Extended Bose–Hubbard model on the diamond chain at filling 1

Each site of the infinite diamond chain (each hub A is linked to the next through two B sites, which share a rung) holds any number of bosons, n = b†b. An A site (1/3 of all) has 4 side bonds, and a B site has 2 side bonds and 1 rung bond.
H = −Σ_side K_ij − Σ_rung K_ij + 10 Σ_side n_i n_j + 10 Σ_rung n_i n_j + Σ u_i, with K_ij = b_i†b_j + h.c. and u = 10n(n − 1).
Bound e, the lowest energy per site at mean density ⟨n⟩ = 1.

Bounds and percentage ranges are rounded outwards (lower ends down, upper ends up). Gaps and other percentages come from the printed numbers.

Anderson's bound writes H as a sum of overlapping cluster Hamiltonians h, each at least its lowest level. A chemical potential handles the density: replacing u by v = u − 20.2n shifts e by −20.2. Each h conserves N = Σ n, so small N can be diagonalized (levels at or near the minimum are rounded down, to certified floors). For the tail of large N, h is bounded by a sum of one-site floors, since ±K_ij ≤ n_i + n_j, and n_i n_j ≥ 0.
A side bond, from A to B, has h = −K₁₂ + 10n₁n₂ + ¼v₁ + (1/3)v₂. On |0, 2⟩, |1, 1⟩, |2, 0⟩ it is [−6.8, −√2, 0; −√2, −107/60, −√2; 0, −√2, −5.1]. For N = 0…5 the lowest levels are 0, −7.1987, −7.242, −0.6213, 9.499, 24.4769. For whole n the floor is 2.5n² − 8.55n ≥ 8n − 27.15 on A and (10/3)n² − (166/15)n ≥ 8n − 27.2 on B, so h ≥ 8N − 54.35, which is at least −6.35 from N = 6 on.
A rung bond has h = −K₁₂ + 10n₁n₂ + (1/3)(v₁ + v₂). On |1, 1⟩, |2, 0⟩ (symmetrized) it is [−52/15, −2; −2, −6.8]. For N = 0…5 the lowest levels are 0, −7.7333, −7.73675, −0.7726, 12.6477, 32.6227. For whole n the floor is (10/3)n² − (166/15)n ≥ 8n − 27.2 on each end, so h ≥ 8N − 54.4, which is at least −6.4 from N = 6 on.
So e ≥ 20.2 + 4/3 × (−7.242) + 1/3 × (−7.73675) ≥ 7.9650.

Trial states bound e from above. The best Gutzwiller product of one-site states that was found has n = 0 on 1 of 3 sites, and n = 1 on 1 of 3 sites, and n = 2 on 1 of 3 sites. On-site energy 6.6667, neighbours' interaction 6.6667 and hopping 0 give e ≤ 13.3334. Products of clusters of 2 sites, holding 1/4 of the side bonds and 1/2 of the rung bonds, give 12.9553. Matrix-product states of bond dimension 2, 4, 8 and 12 give 12.8752, 12.4617, 12.4614 and 12.4611.

In the table, a cluster's bonds first have equal weights within a class, each with its share of its ends. Then each u, n, K_ij and n_i n_j gets its own weight. The chemical potential is optimized for every entry. Sectors up to the listed N (lower for a row's smaller clusters) are certified one by one, on symmetric states, which hold the lowest level by Perron–Frobenius. A star is all the bonds at one site. A double star is a bond and every bond that touches it. A star's rim is the bonds among its tips. 'With all neighbours' adds every adjacent site, and all bonds among them. An asterisk means that the tail's floor is reached, so a higher N could do better. Gaps from the reweighted bounds to 12.4611 are relative to T = 1.08, the size of the hopping energy in the matrix-product state.
clusters | sites | N ≤ | states in the largest sector | e ≥ (equal) | e ≥ (reweighted) | gap | seconds
bonds | 2, 2 | 24 | 25 | 7.9660 | 8.6192 | 356% | 0.2
triangles | 3 | 10 | 36 | 12.0711 | 12.0711 | 36% | 0.06
two triangles on one bond | 4 | 19 | 440 | 12.3501 | 12.3501 | 10% | 0.6
stars | 5, 4 | 23 | 1123 | 8.4881 | 9.8224 | 244% | 2
stars with their rims | 5, 4 | 23 | 2569 | 12.3621 | 12.4514 | 0.90% | 3
double stars | 6, 4 | 28 | 128248 | 11.6165 | 12.4447* | 1.5% | 340
triangles with all neighbours | 6 | 28 | 69224 | 12.3857 | 12.4525 | 0.80% | 95
bonds with all neighbours | 6, 4 | 28 | 69224 | 12.3622 | 12.4525 | 0.80% | 110

Once averaged over the lattice's symmetries, a state has the same ⟨n⟩, ⟨u⟩ and ⟨K⟩ throughout each class, and reweighting exploits that. The optimum of the equally weighted triangles with all neighbours has these uncertified averages:
part | averages | its best share of the class's u or K
α: 1 A site of degree 4 | ⟨n⟩ = 0.04, ⟨u⟩ = 0.01 | 0.94
β: 2 B sites of degree 3 | ⟨n⟩ = 1.48, ⟨u⟩ = 9.76 | 0.82
γ: 2 B sites of degree 2 | ⟨n⟩ = 1.48, ⟨u⟩ = 10.10 | 0.18
δ: 1 A site of degree 2 | ⟨n⟩ = 0.04, ⟨u⟩ = 0.01 | 0.06
2 side bonds α–β | ⟨K⟩ = 0.26 | 0.40
2 side bonds α–γ | ⟨K⟩ = 0.37 | 0.46
1 rung bond β–β | ⟨K⟩ = 2.16 | 0.65
2 side bonds β–δ | ⟨K⟩ = 0.43 | 0.14
1 rung bond γ–γ | ⟨K⟩ = 2.40 | 0.35
After reweighting, ⟨u⟩ = 0.004 to 0.01 on A sites, ⟨u⟩ = 9.92 on B sites, ⟨K⟩ = 0.27 on side bonds and ⟨K⟩ = 2.25 on rung bonds. Leaving the weights of n, of u or of the bonds unoptimized gives 12.4482, 12.4514 or 12.3933. With all weights free, also making equivalent sites agree on every P(n) up to n = 4 gives 12.4526. At the reweighted optimum (12.4525) the 6-site cluster has N = 6 (other N have weight under 0.01). Thus 12.4526 ≤ e ≤ 12.4611, and the Gutzwiller bound is too high by 80% to 82% of T.

With the hopping scaled by s, using reweighted stars with their rims:
s | e ≥ | Gutzwiller e ≤ | its largest |⟨b⟩|
1/4 | 13.1536 | 13.3334 | <0.01
1/2 | 12.9476 | 13.3334 | <0.01
3/4 | 12.7142 | 13.3334 | <0.01
5/4 | 12.1560 | 13.3334 | 0.01
3/2 | 11.8242 | 13.2519 | 0.85
2 | 11.0353 | 12.7005 | 0.90
As e is concave in s, the true hopping energy at s = 1 is at least (12.156 − 12.4611)/0.25 = −1.2204 and at most (12.4611 − 12.7142)/0.25 = −1.0124.